Raising a lower bound with T1 and T2 operators, a few at a time: two C–C σ bonds of isopentane

Isopentane (C₅H₁₂, SMILES CCC(C)C, with its heavy atoms numbered from the left). Bond lengths in Å: C2–C3, C3–C5 1.53. We keep 4 electrons in 4 localized RHF/6-31G orbitals, and freeze the other 38. Filled in the mean field: 1 = σ(C3–C5), 2 = σ(C2–C3). Empty: 3 = σ*(C3–C5), 4 = σ*(C2–C3).

Let a_p and b_p remove an up and a down electron from orbital p, and E_pq = a_p†a_q + b_p†b_q. Then H = Σ h_pq E_pq + ½ Σ (pq|rs) (E_pq E_rs − δ_qr E_ps) is defined by these rounded integrals, with h_pq = h_qp and (pq|rs) = (qp|rs) = (rs|pq). Any others are set to zero. That can drop small repulsion integrals, apart from their mean field, which we add to h. With that and the rounding, this H is only a model of the active space. Energies are in millihartree.
h11 = −2149, h22 = −2150, h33 = −1258, h44 = −1250, h12 = −142, h13 = −181, h14 = 51, h23 = −47, h24 = 175, h34 = 32
(11|11) = 681, (11|22) = 397, (11|33) = 624, (11|44) = 408, (22|22) = 683, (22|33) = 410, (22|44) = 626, (33|33) = 620, (33|44) = 423, (44|44) = 623
(12|12) = 16, (13|13) = 153, (14|14) = 18, (23|23) = 18, (24|24) = 154, (34|34) = 23
(11|12) = 19, (11|13) = 4, (11|14) = −6, (11|23) = 26, (11|24) = −94, (11|34) = −12, (22|12) = 18, (22|13) = 96, (22|14) = −27, (22|23) = 3, (22|24) = −2, (22|34) = −11, (33|12) = 13, (33|13) = 12, (33|14) = −3, (33|23) = 19, (33|24) = −104, (33|34) = −5, (44|12) = 12, (44|13) = 104, (44|14) = −20, (44|24) = −6, (44|34) = −5
(12|13) = 8, (12|14) = −15, (12|23) = 15, (12|24) = −8, (12|34) = −16, (13|14) = −5, (13|23) = −3, (13|24) = −44, (13|34) = 5, (14|23) = −14, (14|24) = −3, (14|34) = 18, (23|24) = −5, (23|34) = −19, (24|34) = −6

E₀ is the lowest energy of this finite-basis H for N↑ = 2 up and N↓ = 2 down electrons. Write u_p = a_p†a_p and d_p = b_p†b_p for the occupations. ⟨H⟩ is linear in the moments, the expectation values of normal-ordered products, which make up the reduced density matrices (RDMs). As H is real, we can take the state to be real, so that a product and its adjoint have the same moment. We also average every state over exchanging up and down, so that ⟨d1⟩ = ⟨u1⟩ and so on. Minimizing ⟨H⟩ over all values of the moments that meet a chosen set of necessary conditions is a semidefinite program, and gives a lower bound (the variational 2-RDM method, or bootstrap).

The N-representability conditions that we impose are:
- Sum rules: ⟨(N↑ − 2)X⟩ = ⟨(N↓ − 2)X⟩ = 0, where X is 1, a_p†a_q or b_p†b_q.
- The square O†O has ⟨O†O⟩ ≥ 0 for every real combination O of the operators in a chosen basis, so that their moment matrix ⟨A†B⟩ is positive semidefinite. It has a block for each way of changing N↑ and N↓, up to exchanging them: a†a (with b†b and 1), a†b, aa, ba, a†a†, a†b†, a and a†. Complete blocks give the P (pair), Q (hole pair) and G (particle–hole) conditions.

For a cubic operator O, the three-body terms cancel in the anticommutator {O†, O} = O†O + OO†, which we take as its square. So ⟨{O†, O}⟩ ≥ 0 is one more condition on the same moments (Erdahl). Cubic operators in the basis get blocks of their own, with entries ⟨{A†, B}⟩. The blocks are a†aa (with b†ba) and b†aa, which if complete give the T2 condition, and aaa and baa, which give T1.

This H is small enough to diagonalize, so we do that first. To make a trial state, we take the main kets of the exact lowest state, and optimize and round their amplitudes. This trial state, which we don't normalize, gives an upper bound. In its kets, pq creates the singlet pair a_p†b_q† + a_q†b_p†, and pp creates a_p†b_p†.
ψ = 1000|11 22⟩ − 85|11 44⟩ − 85|22 33⟩ − 11|12 34⟩ + 10|13 24⟩ + 8|33 44⟩ − 7|11 33⟩ − 7|22 44⟩ − 6|12 33⟩ − 6|12 44⟩ + 2|14 22⟩ + |11 34⟩ + |22 34⟩
Its energy is U ≈ −5707.271, and its correlation energy, counted from its first ket, is 29. The orbitals hold 1.98, 1.98, 0.02 and 0.02 electrons. By the gap we mean U minus the lower bound, and by a gain or loss a rise or fall of the lower bound. We also use E₀ to judge our progress and decide when to stop.

We start with every linear and quadratic operator in the basis. The bound is then −5708.169.

At each step we look for single operators or small groups that would rule out the current minimizer, and shortlist them, mainly by cheap estimates that use ψ. We try each candidate by solving again, and keep the one that raises the bound most per operator. Those that we show or work through are picked afterwards: the winner, and a sample that favours large gains and violations. Choices are made before rounding, and ties or very near ties are broken arbitrarily. Gains, losses and computed bounds follow from the rounded gaps, so a very small gain or loss shows as zero. Moments, matrix entries, weights and other diagnostics are each rounded from unrounded values, so they can disagree in the last digits, or show as zero when small. Numbers are computed in floating point unless they are called proved. Proved bounds are rounded outwards, and the windows between them come from the printed numbers, as do percentages. By the minimizer we mean the optimal moments, taken near their analytic centre if they aren't unique.

The dual solution is a certificate: it writes ⟨H⟩ as the bound plus nonnegative terms, such as weighted squares. A term's slack is its value in ψ, so the slacks add up to the gap and show where the bound, or ψ, falls short. In a tight certificate, an operator's square can therefore have a large weight only if the operator nearly annihilates ψ. A certificate's split into squares isn't unique, so squares that we quote in different places can come from different splits. If a square averages to −v at the minimizer, forcing it up to zero should raise the bound by about kv²/2, where k is its stiffness. A new operator often gains more than that, since it allows other squares too. One extra solve gives the stiffness of every square: 1/k = gᵀ(∇²Φ)⁻¹g, where g is the gradient of that average with respect to the independent moments, and Φ = −μ Σ log det is the interior-point solver's barrier, summed over the blocks and scalar inequalities, at the central path's point with μ = gap/200.

Step 1. The gap is 0.898. We try 22 candidates, and show 9.
Slack in each block or other part of the certificate, leaving out any that rounds to zero: a†a 0.64, a†b 0.05, aa 0.01, ba 0.15, a†a† 0.01, a†b† 0.04.
Terms with most slack, taking at most one from each block: the square of u2 + d2 + 0.98 u4 − 2 + … with weight 303 has 0.35.
(a) The minimizer has ⟨u4d4⟩ = 0.0079 (0.0073 in ψ) and ⟨a1†b4†b3a2⟩ = 0.0024 (0.0018 in ψ; coefficient −64 in ⟨H⟩, counting every term with this moment). For A = b4†a4a2, B = b3†a3a2 and C = b3†a4a1,
⟨{A†, A}⟩ = ⟨u4⟩ + ⟨u2u4⟩ − ⟨u2d4⟩ − ⟨u4d4⟩ = 0.0000
⟨{A†, B}⟩ = −⟨a3†b4†b3a4⟩ = −0.00029, ⟨{B†, B}⟩ = ⟨u3⟩ + ⟨u2u3⟩ − ⟨u2d3⟩ − ⟨u3d3⟩ = 0.0006
⟨{A†, C}⟩ = −⟨a1†b4†b3a2⟩ = −0.0024, ⟨{B†, C}⟩ = ⟨a1†a4†a3a2⟩ = 0.0037, ⟨{C†, C}⟩ = ⟨u3⟩ + ⟨u1u4⟩ − ⟨u1d3⟩ − ⟨u3d4⟩ = 0.0140
So O = A − 0.8B + 0.4C has ⟨{O†, O}⟩ = −0.0012, against 0.00011 in ψ.
Adding b3†a4a1, b3†a3a2 and b4†a4a2 would give the enlarged matrix the lowest eigenvalue −0.00067, whose eigenvector's square has stiffness 400000, which suggests a gain of 0.090. They gain 0.293, and separately they gain 0.000, 0.000 and 0.002.
(b) The minimizer has ⟨u4d4⟩ = 0.0079 (0.0073 in ψ) and ⟨a1†b4†b3a2⟩ = 0.0024 (0.0018 in ψ; coefficient −64 in ⟨H⟩). For A = b4†a4a2, B = b4†a3a1 and C = b3†a4a1,
⟨{A†, A}⟩ = ⟨u4⟩ + ⟨u2u4⟩ − ⟨u2d4⟩ − ⟨u4d4⟩ = 0.0000
⟨{A†, B}⟩ = ⟨a1†a3†a4a2⟩ = 0.00002, ⟨{B†, B}⟩ = ⟨u4⟩ + ⟨u1u3⟩ − ⟨u1d4⟩ − ⟨u3d4⟩ = 0.0001
⟨{A†, C}⟩ = −⟨a1†b4†b3a2⟩ = −0.0024, ⟨{B†, C}⟩ = −⟨a3†b3†b4a4⟩ = −0.0020, ⟨{C†, C}⟩ = ⟨u3⟩ + ⟨u1u4⟩ − ⟨u1d3⟩ − ⟨u3d4⟩ = 0.014
So O = A + 0.7B + 0.3C has ⟨{O†, O}⟩ = −0.00094, against 0.00019 in ψ.
Adding b3†a4a1, b4†a3a1 and b4†a4a2 would give eigenvalue −0.00063 and stiffness 3400000, so we expect 0.67. They gain 0.474, and separately they gain 0.000, 0.000 and 0.002.
Gains from other candidates: a1†a4a2, b2†b1a4 and b3†b4a4 → 0.420; b3†a3a1 → 0.002; b3†a3a1, b4†a4a1 and b4†a3a2 → 0.298; b1a3a1 → 0.003; b4a3a1, b3a3a2 and b4a4a2 → 0.474; b4a4a1, b4a3a2 and b3a4a2 → 0.298; b3a4a2 → 0.002.
We keep b3†a4a1, b4†a3a1 and b4†a4a2. Since b3†a4a1 takes an electron from the nearly empty σ*(C2–C3), and its adjoint takes an electron from the nearly empty σ*(C3–C5), both nearly annihilate ψ, and its square averages to only 0.014 there. The new certificate has b3†a4a1 in the square of b4†a4a2 + 0.83 b4†a3a1 + 0.22 b3†a4a1, with weight 626.

Step 2. The gap is 0.424. We try 28 candidates.
Slack by part: a†a 0.223, a†b 0.029, aa 0.013, ba 0.089, a†a† 0.013, a†b† 0.040, b†aa 0.017.
As a check, we then solve for each operator not yet in block b†aa, with these gains: b1†a2a1 → 0.039; b1†a3a1 → 0.004; b1†a4a1 → 0.000; b1†a3a2 → 0.001; b1†a4a2 → 0.037; b1†a4a3 → 0.000; b2†a2a1 → 0.003; b2†a3a1 → 0.003; b2†a4a1 → 0.013; b2†a3a2 → 0.004; b2†a4a2 → 0.001; b2†a4a3 → 0.004; b3†a2a1 → 0.000; b3†a3a1 → 0.001; b3†a3a2 → 0.101; b3†a4a2 → 0.001; b3†a4a3 → 0.003; b4†a2a1 → 0.013; b4†a4a1 → 0.001; b4†a3a2 → 0.000; b4†a4a3 → 0.001.
The best of these is also the best of our candidates. We keep b3†a3a2, which takes two electrons from σ(C2–C3) and σ*(C3–C5) and puts one into σ*(C3–C5).

Step 3. The gap is 0.323. We try 26 candidates, and show 10.
(a) The minimizer has ⟨u3⟩ = 0.00816 (0.00795 in ψ) and ⟨u4⟩ = 0.00816 (0.00795 in ψ). For A = b2a4a3 and B = b4a4a1,
⟨{A†, A}⟩ = 1 − ⟨u2⟩ − ⟨u3⟩ − ⟨u4⟩ + ⟨u2d3⟩ + ⟨u2d4⟩ + ⟨u3u4⟩ = −0.00003
⟨{A†, B}⟩ = ⟨a1†b4†b2a3⟩ = −0.0019, ⟨{B†, B}⟩ = 1 − ⟨u1⟩ − 2⟨u4⟩ + ⟨u1u4⟩ + ⟨u1d4⟩ + ⟨u4d4⟩ = 0.014
So O = A + 0.1B has ⟨{O†, O}⟩ = −0.00027, against 0.000005 in ψ.
Adding b4a4a1 and b2a4a3 would give eigenvalue −0.00029 and stiffness 2700000, so we expect 0.11. They gain 0.076, and separately they gain 0.000 and 0.002.
(b) For A = b1†b4a2 and B = b1†b2a4,
⟨{A†, A}⟩ = ⟨u1⟩ − ⟨u1u4⟩ − ⟨u1d2⟩ + ⟨u2d4⟩ = 0.00004
⟨{A†, B}⟩ = ⟨a2†b4†b2a4⟩ = 0.00047, ⟨{B†, B}⟩ = ⟨u1⟩ − ⟨u1u2⟩ − ⟨u1d4⟩ + ⟨u2d4⟩ = 0.0010
So O = A − 0.4B has ⟨{O†, O}⟩ = −0.00018, against 0.00013 in ψ.
Adding b1†b4a2 and b1†b2a4 would give eigenvalue −0.00015 and stiffness 3400000, so we expect 0.038. They gain 0.027, though neither helps alone.
(c) The minimizer has ⟨u3d4⟩ = 0.0010 (0.0006 in ψ). For A = b1†a2a1 and B = b4†a3a1,
⟨{A†, A}⟩ = ⟨u1⟩ + ⟨u1u2⟩ − ⟨u1d1⟩ − ⟨u1d2⟩ = 0.00007
⟨{A†, B}⟩ = −⟨a1†b3†b2a4⟩ = −0.00032, ⟨{B†, B}⟩ = ⟨u4⟩ + ⟨u1u3⟩ − ⟨u1d4⟩ − ⟨u3d4⟩ = 0.00013
So O = A + 0.9B has ⟨{O†, O}⟩ = −0.00040, against 0.000088 in ψ.
Adding b1†a2a1 would give eigenvalue −0.00027 and stiffness 1400000, so we expect 0.051. It gains 0.059.
Gains from other candidates: b1†a3a1 → 0.004; b1†a4a2 → 0.009; b2†a3a1 → 0.006; b2†a3a1 and b3†a4a3 → 0.081; b2†a4a2 → 0.001; b3†a4a3 → 0.004; b3a3a1 and b2a4a3 → 0.062.
We keep b1†a2a1, which takes two electrons from σ(C3–C5) and σ(C2–C3) and puts one into σ(C3–C5). The new certificate has b1†a2a1 in the square of b1†a2a1 + 0.62 b4†a3a1 + 0.41 b3†a3a2 − 0.15 b3†a4a1 + …, with weight 336, and its cross terms with b1†a2a1 supply 273 of the coefficient 306 of ⟨a1†b3†b1a3⟩ in ⟨H⟩.

Step 4. The gap is 0.264. We try 25 candidates, and show 10.
Slack by part: a†a 0.162, a†b 0.020, aa 0.011, ba 0.007, a†a† 0.011, a†b† 0.023, b†aa 0.030.
Terms with most slack: the square of u4 + d4 + 0.99 u2 − 1.98 + … with weight 171 has 0.08; the square of b4†a3a1 + 0.65 b4†a4a2 + 0.65 b1†a2a1 + 0.11 b3†a4a1 + … with weight 483 has 0.027.
For A = b1†a2a1, B = b4†a4a2 and C = b4†a4a3,
⟨{A†, A}⟩ = ⟨u1⟩ + ⟨u1u2⟩ − ⟨u1d1⟩ − ⟨u1d2⟩ = 0.00016
⟨{A†, B}⟩ = ⟨a1†b4†b1a4⟩ = −0.00023, ⟨{B†, B}⟩ = ⟨u4⟩ + ⟨u2u4⟩ − ⟨u2d4⟩ − ⟨u4d4⟩ = 0.00035
⟨{A†, C}⟩ = 0, ⟨{B†, C}⟩ = ⟨u4a2†a3⟩ − ⟨d4a2†a3⟩ = −0.00021, ⟨{C†, C}⟩ = ⟨u4⟩ + ⟨u3u4⟩ − ⟨u3d4⟩ − ⟨u4d4⟩ = 0.00014
So O = A + B + C has ⟨{O†, O}⟩ = −0.00023, against 0.00014 in ψ.
Adding b4†a4a3 would give eigenvalue −0.00010 and stiffness 390000, so we expect 0.002. It gains 0.008.
Other candidates:
add | lowest eigenvector of the enlarged matrix | eigenvalue −v | eigenvector's square in ψ | k | kv²/2 | gain
b1†a3a1 | 0.6 b4†a4a2 + 0.5 b4†a3a1 + 0.4 b1†a2a1 − 0.3 b1†a3a1 + … | −0.000040 | 0.000035 | 2400000 | 0.002 | 0.010
b1†a4a2 | 0.7 b1†a4a2 − 0.4 b4†a4a2 − 0.4 b1†a2a1 − 0.3 b4†a3a1 + … | −0.00011 | 0.000064 | 730000 | 0.004 | 0.014
b2†a3a1 | 0.6 b2†a3a1 − 0.6 b3†a3a2 − 0.5 b1†a2a1 + 0.2 b3†a4a1 + … | −0.00015 | 0.000040 | 470000 | 0.005 | 0.007
b2†a4a1 | 0.6 b4†a4a2 + 0.6 b1†a2a1 + 0.4 b4†a3a1 + 0.08 b2†a4a1 + … | −0.000085 | 0.000071 | 4000000 | 0.014 | 0.033
b2†a4a2 | 0.7 b3†a3a2 + 0.6 b1†a2a1 + 0.2 b2†a4a2 − 0.2 b3†a4a1 + … | −0.000020 | 0.000025 | 2100000 | <0.001 | 0.002
b4†a2a1 | 0.6 b1†a2a1 + 0.6 b4†a4a2 + 0.5 b4†a3a1 + 0.01 b4†a2a1 + … | −0.00011 | 0.000076 | 2500000 | 0.015 | 0.033
b4a4a1, b2a4a3 | b2a4a3 + 0.1 b4a4a1 | −0.00014 | 0.000003 | 2200000 | 0.022 | 0.037
b4a3a2, b3a4a2 | 0.9 b3a4a2 − 0.5 b4a3a2 | −0.000094 | 0.0000010 | 4100000 | 0.018 | 0.028
b4a3a2, b2a4a3 | 0.9 b2a4a3 + 0.3 b4a3a2 | −0.00012 | 0.000012 | 2600000 | 0.019 | 0.032
We keep b2†a4a1, which takes two electrons from σ(C3–C5) and σ*(C2–C3) and puts one into σ(C2–C3). Since b2†a4a1 puts an electron into the nearly full σ(C2–C3), and its adjoint puts an electron into the nearly full σ(C3–C5), both nearly annihilate ψ, and its square averages to only 0.014 there. The new certificate has b2†a4a1 in the square of b4†a3a1 + 0.81 b4†a4a2 + 0.53 b1†a2a1 + 0.04 b2†a4a1 + …, with weight 566.

Step 5. The gap is 0.231. We try 24 candidates, and show 9.
The minimizer has ⟨u3d4⟩ = 0.00084 (0.00062 in ψ). For A = b4†a3a1, B = b3†a3a2 and C = b2†a4a3,
⟨{A†, A}⟩ = ⟨u4⟩ + ⟨u1u3⟩ − ⟨u1d4⟩ − ⟨u3d4⟩ = 0.000077
⟨{A†, B}⟩ = −⟨a1†b3†b4a2⟩ = −0.000272, ⟨{B†, B}⟩ = ⟨u3⟩ + ⟨u2u3⟩ − ⟨u2d3⟩ − ⟨u3d3⟩ = 0.00100
⟨{A†, C}⟩ = ⟨a1†b2†b4a4⟩ = 0.0069, ⟨{B†, C}⟩ = ⟨a2†b2†b4a3⟩ = 0.0011, ⟨{C†, C}⟩ = ⟨u2⟩ − ⟨u2d3⟩ − ⟨u2d4⟩ + ⟨u3u4⟩ = 0.98
So O = A + 0.3B − 0.01C has ⟨{O†, O}⟩ = −0.000043, against 0.000054 in ψ.
Adding b2†a4a3 would give eigenvalue −0.000054 and stiffness 13000000, so we expect 0.019. It gains 0.021.
Other candidates:
add | eigenvector | −v | in ψ | k | kv²/2 | gain
a2†a3a1, b2†b3a1, b2†b4a2 | 0.9 b2†b3a1 + 0.5 a2†a3a1 − 0.2 b2†b4a2 | −0.000076 | 0.000086 | 1300000 | 0.004 | 0.009
b1†a4a1 | 0.7 b4†a3a1 + 0.6 b1†a2a1 + 0.2 b4†a4a2 − 0.1 b1†a4a1 + … | −0.000012 | 0.000045 | 20000000 | 0.001 | 0.003
b1†a4a2 | 0.9 b1†a4a2 − 0.3 b1†a2a1 − 0.3 b4†a4a2 − 0.1 b4†a3a1 + … | −0.00010 | 0.000023 | 720000 | 0.004 | 0.016
b2†a3a1 | 0.6 b2†a3a1 − 0.6 b3†a3a2 − 0.5 b1†a2a1 + 0.2 b3†a4a1 + … | −0.00015 | 0.000040 | 470000 | 0.005 | 0.007
b4a2a1, b1a3a1 | 0.9 b1a3a1 − 0.5 b4a2a1 | −0.000059 | 0.0000056 | 9800000 | 0.017 | 0.019
b1a3a1, b2a4a1 | b1a3a1 − 0.2 b2a4a1 | −0.000068 | 0.000018 | 6500000 | 0.015 | 0.013
b4a4a1, b2a4a3 | b2a4a3 + 0.1 b4a4a1 | −0.00012 | 0.000005 | 1900000 | 0.014 | 0.034
b3a4a2, b2a4a3 | 0.8 b2a4a3 + 0.6 b3a4a2 | −0.00017 | 0.000010 | 680000 | 0.010 | 0.025
We keep b2†a4a3, which takes two electrons from σ*(C3–C5) and σ*(C2–C3) and puts one into σ(C2–C3).

Step 6. The gap is 0.210. We try 23 candidates, and show 10.
The minimizer has ⟨u3⟩ = 0.00819 (0.00795 in ψ). For A = b2a4a3 and B = b4a4a1,
⟨{A†, A}⟩ = 1 − ⟨u2⟩ − ⟨u3⟩ − ⟨u4⟩ + ⟨u2d3⟩ + ⟨u2d4⟩ + ⟨u3u4⟩ = 0.00005
⟨{A†, B}⟩ = ⟨a1†b4†b2a3⟩ = −0.00150, ⟨{B†, B}⟩ = 1 − ⟨u1⟩ − 2⟨u4⟩ + ⟨u1u4⟩ + ⟨u1d4⟩ + ⟨u4d4⟩ = 0.014
So O = A + 0.1B has ⟨{O†, O}⟩ = −0.00011, against 0.000005 in ψ.
Adding b4a4a1 and b2a4a3 would give eigenvalue −0.00010 and stiffness 1700000, so we expect 0.009. They gain 0.027, though neither helps alone.
Other candidates:
add | eigenvector | −v | in ψ | k | kv²/2 | gain
b2†a3a1 | 0.6 b2†a3a1 − 0.5 b3†a3a2 − 0.5 b1†a2a1 + 0.2 b3†a4a1 + … | −0.00013 | 0.000036 | 490000 | 0.004 | 0.010
b2†a3a2 | 0.7 b1†a2a1 + 0.5 b4†a3a1 − 0.5 b2†a3a2 − 0.2 b3†a3a2 + … | −0.000032 | 0.000033 | 620000 | <0.001 | 0.001
b2†a4a2, b3†a4a3 | 0.7 b3†a4a3 − 0.4 b2†a4a2 − 0.4 b3†a3a2 + 0.3 b4†a3a1 + … | −0.00022 | 0.000035 | 420000 | 0.010 | 0.017
b3†a4a3 | 0.6 b3†a4a3 + 0.5 b4†a3a1 + 0.4 b4†a4a2 − 0.4 b3†a3a2 + … | −0.00013 | 0.000084 | 630000 | 0.005 | 0.008
b4†a4a1 | 0.8 b4†a3a1 + 0.4 b3†a3a2 − 0.3 b4†a4a1 − 0.2 b4†a4a2 + … | −0.000054 | 0.0000047 | 4500000 | 0.007 | 0.020
b4†a3a2 | 0.9 b4†a3a1 + 0.3 b3†a3a2 − 0.3 b4†a4a2 − 0.1 b4†a3a2 + … | −0.000072 | 0.0000093 | 15000000 | 0.039 | 0.050
b4†a4a3 | 0.8 b4†a4a3 − 0.5 b4†a3a1 + 0.2 b3†a3a2 − 0.1 b3†a4a1 + … | −0.000069 | 0.0000073 | 400000 | 0.001 | 0.008
b4a2a1, b1a3a1 | 0.8 b1a3a1 − 0.5 b4a2a1 | −0.000045 | 0.0000028 | 10000000 | 0.010 | 0.013
b4a3a2, b2a4a3 | 0.9 b2a4a3 + 0.3 b4a3a2 | −0.000091 | 0.0000090 | 2000000 | 0.008 | 0.025
We keep b4†a3a2, which takes two electrons from σ(C2–C3) and σ*(C3–C5) and puts one into σ*(C2–C3).

Step 7. The gap is 0.160. We try 23 candidates, and show 7.
(a) For A = b4†a3a1, B = b3†a4a3 and C = b3†a4a1,
⟨{A†, A}⟩ = ⟨u4⟩ + ⟨u1u3⟩ − ⟨u1d4⟩ − ⟨u3d4⟩ = 0.00018
⟨{A†, B}⟩ = ⟨a1†b3†b4a4⟩ = −0.00018, ⟨{B†, B}⟩ = ⟨u3⟩ + ⟨u3u4⟩ − ⟨u3d3⟩ − ⟨u3d4⟩ = 0.00008
⟨{A†, C}⟩ = −⟨a3†b3†b4a4⟩ = −0.0013, ⟨{B†, C}⟩ = ⟨u4a1†a3⟩ − ⟨d3a1†a3⟩ = 0.0000, ⟨{C†, C}⟩ = ⟨u3⟩ + ⟨u1u4⟩ − ⟨u1d3⟩ − ⟨u3d4⟩ = 0.014
So O = A + 0.9B + 0.1C has ⟨{O†, O}⟩ = −0.00020, against 0.00022 in ψ.
Adding b3†a4a3 would give eigenvalue −0.00020 and stiffness 540000, so we expect 0.011. It gains 0.013.
(b) The minimizer has ⟨u4d4⟩ = 0.00751 (0.00729 in ψ). For A = b4†a4a3, B = b4†a3a1 and C = b2†a4a1,
⟨{A†, A}⟩ = ⟨u4⟩ + ⟨u3u4⟩ − ⟨u3d4⟩ − ⟨u4d4⟩ = 0.00009
⟨{A†, B}⟩ = −⟨u3a1†a4⟩ + ⟨d4a1†a4⟩ = 0.00010, ⟨{B†, B}⟩ = ⟨u4⟩ + ⟨u1u3⟩ − ⟨u1d4⟩ − ⟨u3d4⟩ = 0.0002
⟨{A†, C}⟩ = −⟨a1†b4†b2a3⟩ = 0.00149, ⟨{B†, C}⟩ = −⟨a2†b3†b4a4⟩ = −0.0002, ⟨{C†, C}⟩ = ⟨u2⟩ + ⟨u1u4⟩ − ⟨u1d2⟩ − ⟨u2d4⟩ = 0.014
So O = A − 0.4B − 0.1C has ⟨{O†, O}⟩ = −0.00013, against 0.000046 in ψ.
Adding b4†a4a3 would give eigenvalue −0.00020 and stiffness 380000, so we expect 0.008. It gains 0.023.
Gains from other candidates: b2†a2a1 → 0.022; b2†a3a1 → 0.019; b3†a3a1 → 0.011; b3†a4a2 → 0.006; b4a4a1 and b2a4a3 → 0.015.
We keep b4†a4a3, which takes two electrons from σ*(C3–C5) and σ*(C2–C3) and puts one into σ*(C2–C3).

Step 8. The gap is 0.137. We try 22 candidates, and show 9.
Slack by part: a†a 0.083, a†b 0.019, aa 0.001, ba 0.008, a†a† 0.001, a†b† 0.012, b†aa 0.013.
add | eigenvector | −v | in ψ | k | kv²/2 | gain
b1†a3a1 | 0.7 b4†a3a1 − 0.5 b1†a3a1 + 0.4 b1†a2a1 − 0.3 b3†a3a2 + … | −0.000063 | 0.000023 | 970000 | 0.002 | 0.005
b1†a4a1 | 0.9 b4†a3a1 + 0.3 b1†a2a1 + 0.1 b4†a4a2 − 0.1 b1†a4a1 + … | −0.000014 | 0.000015 | 18000000 | 0.002 | 0.004
b1†a3a2, b3†a3a1, b3†a4a3 | 0.7 b3†a4a3 + 0.5 b3†a3a1 + 0.3 b4†a3a1 − 0.3 b3†a3a2 + … | −0.00025 | 0.000008 | 500000 | 0.016 | 0.027
b1†a3a2, b3†a4a3 | 0.8 b3†a4a3 + 0.4 b4†a3a1 − 0.3 b3†a3a2 + 0.2 b4†a4a2 + … | −0.00021 | 0.000005 | 750000 | 0.017 | 0.020
b2†a2a1 | 0.8 b2†a2a1 + 0.5 b1†a2a1 + 0.1 b3†a3a2 + 0.09 b4†a3a2 + … | −0.00014 | 0.000002 | 1400000 | 0.014 | 0.019
b2†a3a1 | 0.5 b4†a3a1 + 0.5 b2†a3a1 − 0.5 b3†a3a2 − 0.4 b1†a2a1 + … | −0.000078 | 0.000026 | 900000 | 0.003 | 0.026
b2†a4a2, b3†a4a3 | 0.6 b3†a4a3 − 0.4 b3†a3a2 − 0.4 b2†a4a2 + 0.3 b4†a4a2 + … | −0.00021 | 0.000029 | 620000 | 0.014 | 0.024
b3†a3a1 | 0.8 b3†a3a1 + 0.4 b4†a4a3 − 0.3 b3†a3a2 + 0.2 b4†a3a1 + … | −0.00014 | 0.000008 | 1000000 | 0.010 | 0.016
b1a3a1, b2a3a2 | b1a3a1 − 0.09 b2a3a2 | −0.000055 | 0.0000030 | 3300000 | 0.005 | 0.004
We keep b2†a3a1, which takes two electrons from σ(C3–C5) and σ*(C3–C5) and puts one into σ(C2–C3). The new certificate has b2†a3a1 in the square of b4†a3a1 + 0.17 b2†a3a1 − 0.14 b4†a4a3 + 0.1 b3†a4a1 + …, with weight 1617, and its cross terms with b2†a3a1 supply 534 of the coefficient 700 of ⟨a2†a4⟩ in ⟨H⟩.

Step 9. The gap is 0.111. We try 22 candidates, and show 11.
Terms with most slack: the square of a1†a3 + b1†b3 − 0.79 a2†a4 − 0.79 b2†b4 + … with weight 215 has 0.035; the square of a1†b3 + 0.19 a2†b4 + 0.12 a3†b3 − 0.12 a2†b3 + … with weight 533 has 0.012; the square of b4†a3a1 − 0.25 b4†a4a3 + 0.19 b4†a4a2 + 0.16 b2†a3a1 + … with weight 1447 has 0.010.
(a) The minimizer has ⟨u4⟩ = 0.00816 (0.00795 in ψ). For A = b3a4a2 and B = b4a3a2,
⟨{A†, A}⟩ = 1 − ⟨u2⟩ − ⟨u3⟩ − ⟨u4⟩ + ⟨u2u4⟩ + ⟨u2d3⟩ + ⟨u3d4⟩ = 0.00015
⟨{A†, B}⟩ = ⟨a3†b4†b3a4⟩ = 0.00047, ⟨{B†, B}⟩ = 1 − ⟨u2⟩ − ⟨u3⟩ − ⟨u4⟩ + ⟨u2u3⟩ + ⟨u2d4⟩ + ⟨u3d4⟩ = 0.00088
So O = A − 0.5B has ⟨{O†, O}⟩ = −0.00010, against 0.000001 in ψ.
Adding b4a3a2 and b3a4a2 would give eigenvalue −0.000079 and stiffness 1800000, so we expect 0.006. They gain 0.004, though neither helps alone.
(b) For A = b3†a3a2, B = b3†a4a3, C = b4†a3a1 and D = b3†a4a1,
⟨{A†, A}⟩ = ⟨u3⟩ + ⟨u2u3⟩ − ⟨u2d3⟩ − ⟨u3d3⟩ = 0.00088
⟨{A†, B}⟩ = −⟨u3a2†a4⟩ + ⟨d3a2†a4⟩ = 0.000070, ⟨{B†, B}⟩ = ⟨u3⟩ + ⟨u3u4⟩ − ⟨u3d3⟩ − ⟨u3d4⟩ = 0.00009
⟨{A†, C}⟩ = −⟨a1†b3†b4a2⟩ = −0.000289, ⟨{B†, C}⟩ = ⟨a1†b3†b4a4⟩ = −0.000099, ⟨{C†, C}⟩ = ⟨u4⟩ + ⟨u1u3⟩ − ⟨u1d4⟩ − ⟨u3d4⟩ = 0.00019
⟨{A†, D}⟩ = ⟨a1†a4†a3a2⟩ = 0.00353, ⟨{B†, D}⟩ = ⟨u4a1†a3⟩ − ⟨d3a1†a3⟩ = 0.00003, ⟨{C†, D}⟩ = −⟨a3†b3†b4a4⟩ = −0.00130, ⟨{D†, D}⟩ = ⟨u3⟩ + ⟨u1u4⟩ − ⟨u1d3⟩ − ⟨u3d4⟩ = 0.0144
So O = A − B − 0.9C − 0.3D has ⟨{O†, O}⟩ = −0.00018, against 0.00022 in ψ.
Adding b3†a4a3 would give eigenvalue −0.00011 and stiffness 1000000, so we expect 0.006. It gains 0.011.
(c) For A = b2†a2a1 and B = b4†a3a2,
⟨{A†, A}⟩ = ⟨u2⟩ + ⟨u1u2⟩ − ⟨u1d2⟩ − ⟨u2d2⟩ = 0.00009
⟨{A†, B}⟩ = ⟨a1†b4†b2a3⟩ = −0.00165, ⟨{B†, B}⟩ = ⟨u4⟩ + ⟨u2u3⟩ − ⟨u2d4⟩ − ⟨u3d4⟩ = 0.014
So O = A + 0.1B has ⟨{O†, O}⟩ = −0.00010, against 0.000005 in ψ.
Adding b2†a2a1 would give eigenvalue −0.00013 and stiffness 1100000, so we expect 0.009. It gains 0.012.
Gains from other candidates: b1†a3a1 → 0.004; b1†a3a2 → 0.007; b1†a3a2 and b3†a4a3 → 0.020; b2†a4a2 → 0.003; b3†a3a1 → 0.011; b3†a3a1 and b3†a4a3 → 0.018; b4†a2a1 → 0.007; b4a4a1 and b2a4a3 → 0.004.
We keep b2†a2a1, which takes two electrons from σ(C3–C5) and σ(C2–C3) and puts one into σ(C2–C3).

Step 10. The gap is 0.099. We try 22 candidates, and show 7.
Slack by part: a†a 0.053, a†b 0.016, ba 0.005, a†b† 0.009, b†aa 0.016.
add | eigenvector | −v | in ψ | k | kv²/2 | gain
b1†a4a1 | 0.6 b2†a3a1 − 0.5 b4†a4a2 + 0.5 b2†a2a1 + 0.3 b1†a4a1 + … | −0.000028 | 0.000012 | 3200000 | 0.001 | 0.002
b1†a3a2 | 0.7 b2†a3a1 + 0.5 b2†a2a1 + 0.4 b4†a3a1 + 0.08 b1†a3a2 + … | −0.000036 | 0.0000068 | 7700000 | 0.005 | 0.014
b2†a4a2, b3†a4a3 | 0.6 b3†a4a3 − 0.5 b3†a3a2 − 0.4 b2†a4a2 + 0.3 b4†a4a2 + … | −0.00013 | 0.000022 | 600000 | 0.005 | 0.009
b3†a2a1 | 0.8 b3†a3a2 − 0.4 b4†a3a1 − 0.3 b2†a3a1 + 0.005 b3†a2a1 + … | −0.000011 | 0.000010 | 17000000 | 0.001 | 0.004
b3†a4a3 | 0.5 b3†a4a3 − 0.5 b3†a3a2 + 0.5 b4†a4a2 − 0.4 b2†a3a1 + … | −0.000072 | 0.000015 | 1100000 | 0.003 | 0.006
b4†a2a1 | 0.7 b4†a4a2 + 0.6 b4†a3a1 + 0.3 b1†a2a1 + 0.005 b4†a2a1 + … | −0.000010 | 0.0000088 | 31000000 | 0.002 | 0.005
b3a2a1, b3a4a2, b2a4a3 | 0.7 b2a4a3 + 0.7 b3a4a2 − 0.2 b3a2a1 | −0.000050 | 0.000013 | 850000 | 0.001 | 0.001
We keep b1†a3a2, which takes two electrons from σ(C2–C3) and σ*(C3–C5) and puts one into σ(C3–C5). The new certificate has b1†a3a2 in the square of b4†a3a1 − 0.85 b4†a4a2 + 0.68 b2†a3a1 + 0.4 b2†a2a1 + 0.07 b1†a3a2 + …, with weight 518, and its cross terms with b1†a3a2 supply 28 of the coefficient 32 of ⟨a1†b1†b3a2⟩ in ⟨H⟩.

Step 11. The gap is 0.085. We try 22 candidates.
As a check, we then solve for each operator not yet in block b†aa, with these gains: b1†a3a1 → 0.004; b1†a4a1 → 0.003; b1†a4a2 → 0.006; b1†a4a3 → 0.001; b2†a3a2 → 0.002; b2†a4a2 → 0.006; b3†a2a1 → 0.005; b3†a3a1 → 0.002; b3†a4a2 → 0.004; b3†a4a3 → 0.005; b4†a2a1 → 0.002; b4†a4a1 → 0.003.
The best of these is also the best of our candidates. We keep b1†a4a2, which takes two electrons from σ(C2–C3) and σ*(C2–C3) and puts one into σ(C3–C5).

Step 12. The gap is 0.079. We try 23 candidates, and show 8.
Terms with most slack: the square of a1†a3 + b1†b3 − 0.79 a2†a4 − 0.79 b2†b4 + … with weight 195 has 0.038; the square of a1†b3 − 0.71 a2†b4 − 0.48 a1†b4 + 0.32 a2†b3 + … with weight 340 has 0.008.
(a) The minimizer has ⟨a1†a3⟩ = 0.0018 (0.0000 in ψ; coefficient −724 in ⟨H⟩). For A = b2a4a3, B = b3a4a2 and C = b1a4a2,
⟨{A†, A}⟩ = 1 − ⟨u2⟩ − ⟨u3⟩ − ⟨u4⟩ + ⟨u2d3⟩ + ⟨u2d4⟩ + ⟨u3u4⟩ = 0.000198
⟨{A†, B}⟩ = ⟨a2†b3†b2a3⟩ = −0.000247, ⟨{B†, B}⟩ = 1 − ⟨u2⟩ − ⟨u3⟩ − ⟨u4⟩ + ⟨u2u4⟩ + ⟨u2d3⟩ + ⟨u3d4⟩ = 0.000247
⟨{A†, C}⟩ = ⟨a1†b2†b3a2⟩ = −0.00002, ⟨{B†, C}⟩ = −⟨a1†a3⟩ + ⟨d2a1†a3⟩ + ⟨d4a1†a3⟩ = −0.00005, ⟨{C†, C}⟩ = 1 − ⟨u1⟩ − ⟨u2⟩ − ⟨u4⟩ + ⟨u1d2⟩ + ⟨u1d4⟩ + ⟨u2u4⟩ = 0.0003
So O = A + 0.9B + 0.2C has ⟨{O†, O}⟩ = −0.000061, against 0.000015 in ψ.
Adding b1a4a2, b3a4a2 and b2a4a3 would give eigenvalue −0.000031 and stiffness 1700000, so we expect 0.001. They gain 0.001.
(b) The minimizer has ⟨u2a1†a3⟩ = 0.0020 (0.0000 in ψ; coefficient 324 in ⟨H⟩) and ⟨d1a2†a4⟩ = −0.0004 (0.0000 in ψ; coefficient −376 in ⟨H⟩). For A = b1†a2a1, B = b1†a4a1, C = b4†a4a2 and D = b1†a3a2,
⟨{A†, A}⟩ = ⟨u1⟩ + ⟨u1u2⟩ − ⟨u1d1⟩ − ⟨u1d2⟩ = 0.00021
⟨{A†, B}⟩ = ⟨u1a2†a4⟩ − ⟨d1a2†a4⟩ = 0.000089, ⟨{B†, B}⟩ = ⟨u1⟩ + ⟨u1u4⟩ − ⟨u1d1⟩ − ⟨u1d4⟩ = 0.00093
⟨{A†, C}⟩ = ⟨a1†b4†b1a4⟩ = −0.000212, ⟨{B†, C}⟩ = −⟨a1†b2†b1a4⟩ = 0.000064, ⟨{C†, C}⟩ = ⟨u4⟩ + ⟨u2u4⟩ − ⟨u2d4⟩ − ⟨u4d4⟩ = 0.00025
⟨{A†, D}⟩ = ⟨d1a1†a3⟩ − ⟨u2a1†a3⟩ = 0.00005, ⟨{B†, D}⟩ = ⟨a1†a4†a3a2⟩ = 0.00350, ⟨{C†, D}⟩ = −⟨a1†b4†b3a4⟩ = 0.00002, ⟨{D†, D}⟩ = ⟨u1⟩ − ⟨u1d2⟩ − ⟨u1d3⟩ + ⟨u2u3⟩ = 0.0145
So O = A − 0.9B + 0.9C + 0.2D has ⟨{O†, O}⟩ = −0.00013, against 0.000043 in ψ.
Adding b1†a4a1 would give eigenvalue −0.000071 and stiffness 750000, so we expect 0.002. It gains 0.006.
Gains from other candidates: b2†a3a2 → 0.002; b3†a4a2 → 0.006; b3†a4a3 → 0.006; b4†a2a1 → 0.002; b3a2a1, b3a4a1 and b3a3a2 → 0.000; b3a4a2 and b2a4a3 → 0.001.
We keep b1†a4a1, which takes two electrons from σ(C3–C5) and σ*(C2–C3) and puts one into σ(C3–C5).

With 14 operators added, the bound is −5707.344 and the gap is 0.073. We stop here, because little is left to gain in this way.

To judge what completing one block would gain, we can add up kv²/2 over the negative eigenvectors that it would have at the last minimizer:
block | lowest eigenvalue | Σ kv²/2 | gain
a†aa | −0.00013 | 0.10 | 0.056
b†aa | −0.000090 | 0.025 | 0.028
aaa | 0 | 0 | 0.000
baa | −0.000090 | 0.025 | 0.028
Completing every cubic block would leave a gap of 0.017.

The sum-of-squares certificate for the conditions that we chose, rounded to rational numbers and verified in exact arithmetic, proves E₀ ≥ −5707.345. These are some of its main squares:
weight | operator | slack
634 | b4a4 + 0.16 b3a3 + 0.12 b4a3 + 0.12 b3a4 + … | 0.004
210 | a1†a3 − 0.83 a2†a4 + 0.6 b1†b3 − 0.6 + … | 0.028
1218 | b3†a3a2 − 0.24 b3†a4a1 + 0.07 b4†a3a1 + 0.05 b2†a2a1 + … | 0.001
1159 | b4†a3a1 + 0.38 b2†a3a1 − 0.27 b1†a4a2 + 0.08 b3†a4a1 + … | 0.003
826 | b4†a4a2 − 0.33 b2†a3a1 + 0.12 b3†a4a1 − 0.11 b2†a2a1 + … | 0.001
699 | b4†a4a3 − 0.78 b2†a2a1 − 0.15 b1†a2a1 − 0.12 b2†a4a1 + … | 0.002

With the trial state, we have proved −5707.345 ≤ E₀ ≤ −5707.271, a window of 0.074, or 0.26% of ψ's correlation energy. Our earlier diagonalization gave E₀ ≈ −5707.289, so the lower bound is off by 0.056 and the upper by 0.018.